Ground-state energy of soft matter in 5 dimensions with the flat-topped repulsion exp(−(r/1.36)³)

Identical classical particles lie in 5 dimensions at mean density 1, with the pair energy v(r) = exp(−(r/1.36)³). They may coincide. Bound e₀, the infimum of the energy per particle e over all periodic configurations, with any cell and any number of particles in it.

Bounds are rounded outwards (lower ones down, upper ones up). Unless stated otherwise, gaps come from the printed bounds, and shares of the gap are rounded so that they add up.

Poisson summation gives, for any smooth and rapidly falling radial h,
e = [ĥ(0) − h(0)]/2 + ½ Σ n (v − h)(r) + ½ Σ m ĥ(k),
where n is the mean number of partners at distance r, m ≥ 0 is the Bragg intensity at |k| > 0 (1 for each reciprocal vector of a lattice), and transforms use exp(−2πik·x). The first term is Cohn and Kumar's bound if h ≤ v and ĥ ≥ 0. Numerically v̂(0) = 36.847, and v̂ dips to −0.20 at k = 0.72, so h = v isn't allowed. The D₅* crystal has its first Bragg shell at 1.231, and putting that at the dip would take (1.231/0.72)⁵ = 15 particles per site.

The best trial crystal from a wider scan, and four of its rivals, with each pair on a site costing v(0) = 1. Both v and e use the unrounded r, and e covers all shells, with the tail bounded.
crystal | per site | first three r (n) on other sites | v(r) | e, at most
D₅ | 17 | 2.17 (680), 3.068 (1530), 3.758 (4080) | 0.0172, 1.03×10⁻⁵, 6.9×10⁻¹⁰ | 13.870
D₅* | 16 | 2 (160), 2.236 (512), 2.828 (640) | 0.0416, 0.0117, 0.000124 | 13.872
D₅* | 17 | 2.024 (170), 2.263 (544), 2.863 (680) | 0.0370, 0.00996, 8.88×10⁻⁵ | 13.880
D₅ | 16 | 2.144 (640), 3.031 (1440), 3.713 (3840) | 0.0199, 1.55×10⁻⁵, 1.5×10⁻⁹ | 13.890
D₅ | 18 | 2.195 (720), 3.104 (1620), 3.801 (4320) | 0.0150, 6.89×10⁻⁶, 3.3×10⁻¹⁰ | 13.893

A certificate of degree 3. With x = 0.3πr² and y = πk²/0.3, the transform takes x, x², x³ times e⁻ˣ to 2.5 − y, 8.75 − 7y + y², 39.375 − 47.25y + 13.5y² − y³ times 0.3^(−5/2) e⁻ʸ. So
h = (0.9983 + 0.183x + 0.07497x² − 0.02124x³) e⁻ˣ has
ĥ = 0.3^(−5/2) (1.2754625 + 0.2958y − 0.21177y² + 0.02124y³) e⁻ʸ.
Interval arithmetic proves h ≤ v and ĥ ≥ 0. It's nearly tight at r = 0 (v = 1.000, h = 0.9983), r = 2.25 (v = 0.01080, h = 0.01077) and k = 0.75 (ĥ = 0.00062). With ĥ(0) = 25.874 it gives e₀ ≥ 12.4.

Higher degrees, verified in the same way, with the best of five widths. Gaps are relative to the correlation energy, 4.554, by which the upper bound undercuts the 18.424 of uncorrelated particles. The shells (uncertified) are the first with a weight over 0.001 in the relaxed optimum, the cheapest n, m ≥ 0 that obey Poisson's formula to that degree. No configuration need have them.
degree | x/πr² | r (n) | k (m) | lower bound | gap | seconds (for that width)
3 | 0.3 | 0 (14.5), 2.25 (962) | 0.752 (63.6) | 12.48 | 31% | 0.02
7 | 0.3 | 0 (15.8), 2.226 (842), 3.472 (4690) | 0.721 (50.3), 1.126 (291) | 13.151 | 16% | 0.04
15 | 0.3 | 0 (16), 2.223 (826), 3.38 (3448) | 0.716 (48.7), 1.089 (203) | 13.241 | 14% | 0.05
27 | 0.5 | 0 (16), 2.223 (826), 3.371 (3361) | 0.715 (48.6), 1.087 (198) | 13.245 | 14% | 0.1
Degree 41 gave no better verified bound. So 13.245 ≤ e₀ ≤ 13.870.

The gap, from unrounded values, shell by shell in the best trial state:
shell | n or m | share of gap
r = 0 | 16 | 0.1%
r = 2.17 | 680 | 6.7%
r = 3.068 | 1530 | 19.8%
k = 0.652 | 10 | 34.5%
k = 0.729 | 32 | 2.2%
k = 0.922 | 40 | 29.4%
Farther shells supply 7.3%.

The last h also proves e₀ ≥ 13.745ρ − 0.5 at every density ρ. If no two particles are closer than r₀, h ≤ v is only needed beyond it, and degree 41 gives e ≥ 13.305 for r₀ = 0.1, e ≥ 13.473 for r₀ = 0.2 and e ≥ 13.927 for r₀ = 0.3. So no configuration that keeps all particles 0.3 apart can reach e₀.